Temple and Lehmann bounds for the Haken exciton potential in the s wave

In the continuum in three dimensions, H = −½∇² + V(r) in atomic units, with V(r) = −(1 + 2(e^(−0.5r) + e^(−r)))/r. Bound the lowest level E with ℓ = 0, using N-term polynomials in r times r e^(−5r) or in r² times r e^(−7r²) as reduced radial functions. Errors are relative to the binding energy.

Bounds are rounded outwards (lower ones down, upper ones up), and Temple's parameter ρ is rounded down. Errors and the gap come from the printed numbers.

Temple's bound, E ≥ ⟨H⟩ − σ²/(ρ − ⟨H⟩) with σ² = ⟨H²⟩ − ⟨H⟩², follows from (H − E)(H − ρ) ≥ 0. It needs a ρ above ⟨H⟩ and no higher than the rest of this sector's spectrum. Interval arithmetic shows V ≥ −5/r. That Coulomb potential, a constant plus ½[−b/r] with b = 10, adds ½[−b²/(2n + 2)²] to that constant for n nodes. It therefore has its second level at ½[−(10/4)²] ≈ −3.125, so take ρ = −3.125. For reference, node counting gives −9.83708791 < E < −9.83708789. The tables give the N-term Ritz upper bound, that state's variance and Temple bound, and Lehmann's lower bound. Brackets give errors from the middle of the node count's interval.

For u = r e^(−5r), Hu/u = 4/r − 12.5 − 2e^(−0.5r)/r − 2e^(−r)/r. ⟨1/r⟩ = 5, ⟨e^(−0.5r)/r⟩ = 2000/441 ≈ 4.5351474 and ⟨e^(−r)/r⟩ = 500/121 ≈ 4.1322314, so ⟨H⟩ ≈ −9.834758. The square is 16/r² − 100/r + 156.25 − 16e^(−0.5r)/r² + 50e^(−0.5r)/r − 12e^(−r)/r² + 50e^(−r)/r + 8e^(−1.5r)/r² + 4e^(−2r)/r², so ⟨H²⟩ ≈ 800.00000 − 500.00000 + 156.25000 − 761.90476 + 226.75737 − 545.45455 + 206.61157 + 347.82609 + 166.66667 ≈ 96.75239 and σ² ≈ 0.02993. Temple subtracts 0.02993/6.710 ≈ 0.004461.
With u normalized and ru added, the matrices of 1, H and H² are S ≈ [[1, 0.3], [0.3, 0.12]], H ≈ [[−9.83476, −2.9803], [−2.9803, −0.70343]] and G ≈ [[96.7524, 29.0915], [29.0915, 26.94]]. From the unrounded entries, Ritz's equation is λ² + 3.1805863λ − 65.471917 ≈ 0. Lehmann's bound, the best Temple bound in the span, is the root below ρ of det(G − ρH − λ(H − ρS)), here λ² − 54.275378λ − 630.78500 ≈ 0.
N | Ritz | its σ² | its Temple bound | Lehmann
1 | −9.83475 (0.024%) | 0.0299 | −9.8393 (0.022%) | −9.8393 (0.022%)
2 | −9.83656 (0.0054%) | 0.0581 | −9.8453 (0.083%) | −9.8386 (0.015%)
3 | −9.83708725 (6.6×10⁻⁶%) | 0.000171 | −9.837113 (0.00026%) | −9.8370920 (0.000042%)
At N = 3, the Ritz state's innermost 1% of probability carries 83% of σ², and its outermost 1% carries 2%. The node count's ρ = −1.22 would take Lehmann's bound to −9.8370899 (0.000020%).

For u = r e^(−7r²), Hu/u = −1/r + 21 − 98r² − 2e^(−0.5r)/r − 2e^(−r)/r. ⟨1/r⟩ = 2√14/√π ≈ 4.22201, ⟨r²⟩ = 3/28 ≈ 0.107143, ⟨e^(−0.5r)/r⟩ ≈ 3.75758 and ⟨e^(−r)/r⟩ ≈ 3.35658, so ⟨H⟩ ≈ −7.95034. The square is 1/r² − 42/r + 441 + 196r − 4116r² + 9604r⁴ + 4e^(−0.5r)/r² − 84e^(−0.5r)/r + 392r e^(−0.5r) + 8e^(−r)/r² − 84e^(−r)/r + 392r e^(−r) + 8e^(−1.5r)/r² + 4e^(−2r)/r², so ⟨H²⟩ ≈ 28.00 − 177.32 + 441.00 + 59.11 − 441.00 + 183.75 + 104.03 − 315.64 + 99.18 + 193.85 − 281.95 + 83.55 + 181.14 + 84.86 ≈ 242.56 and σ² ≈ 179.35. Temple subtracts 179.35/4.8253 ≈ 37.17.
Adding r²u gives S ≈ [[1, 0.107143], [0.107143, 0.0191327]], H ≈ [[−7.95034, −0.858851], [−0.858851, −0.0206448]] and G ≈ [[242.559, 13.1889], [13.1889, 2.95285]]. From the unrounded entries, Ritz's equation is λ² − 1.47440λ − 74.9363 ≈ 0. Lehmann's is λ² + 12.0713λ − 1118.63 ≈ 0.
N | Ritz | its σ² | its Temple bound | Lehmann
1 | −7.95 (19%) | 179.4 | −45.2 (359%) | −45.2 (359%)
2 | −7.95 (19%) | 178 | −44.9 (356%) | −40.1 (308%)
3 | −9.01 (8.4%) | 170 | −37.9 (285%) | −29.0 (195%)
4 | −9.055 (8.0%) | 176.9 | −38.9 (295%) | −28.2 (187%)
6 | −9.361 (4.8%) | 176.7 | −37.7 (283%) | −24.8 (152%)
8 | −9.50 (3.4%) | 174.3 | −36.9 (275%) | −23.3 (137%)
At N = 8 (1.9 s), the Ritz state's innermost 1% of probability carries 82% of σ², and its outermost 1% carries 1%.

With ρ = −3.125, the tables give at best −9.8370920 ≤ E ≤ −9.83708725, a gap of 0.000048%.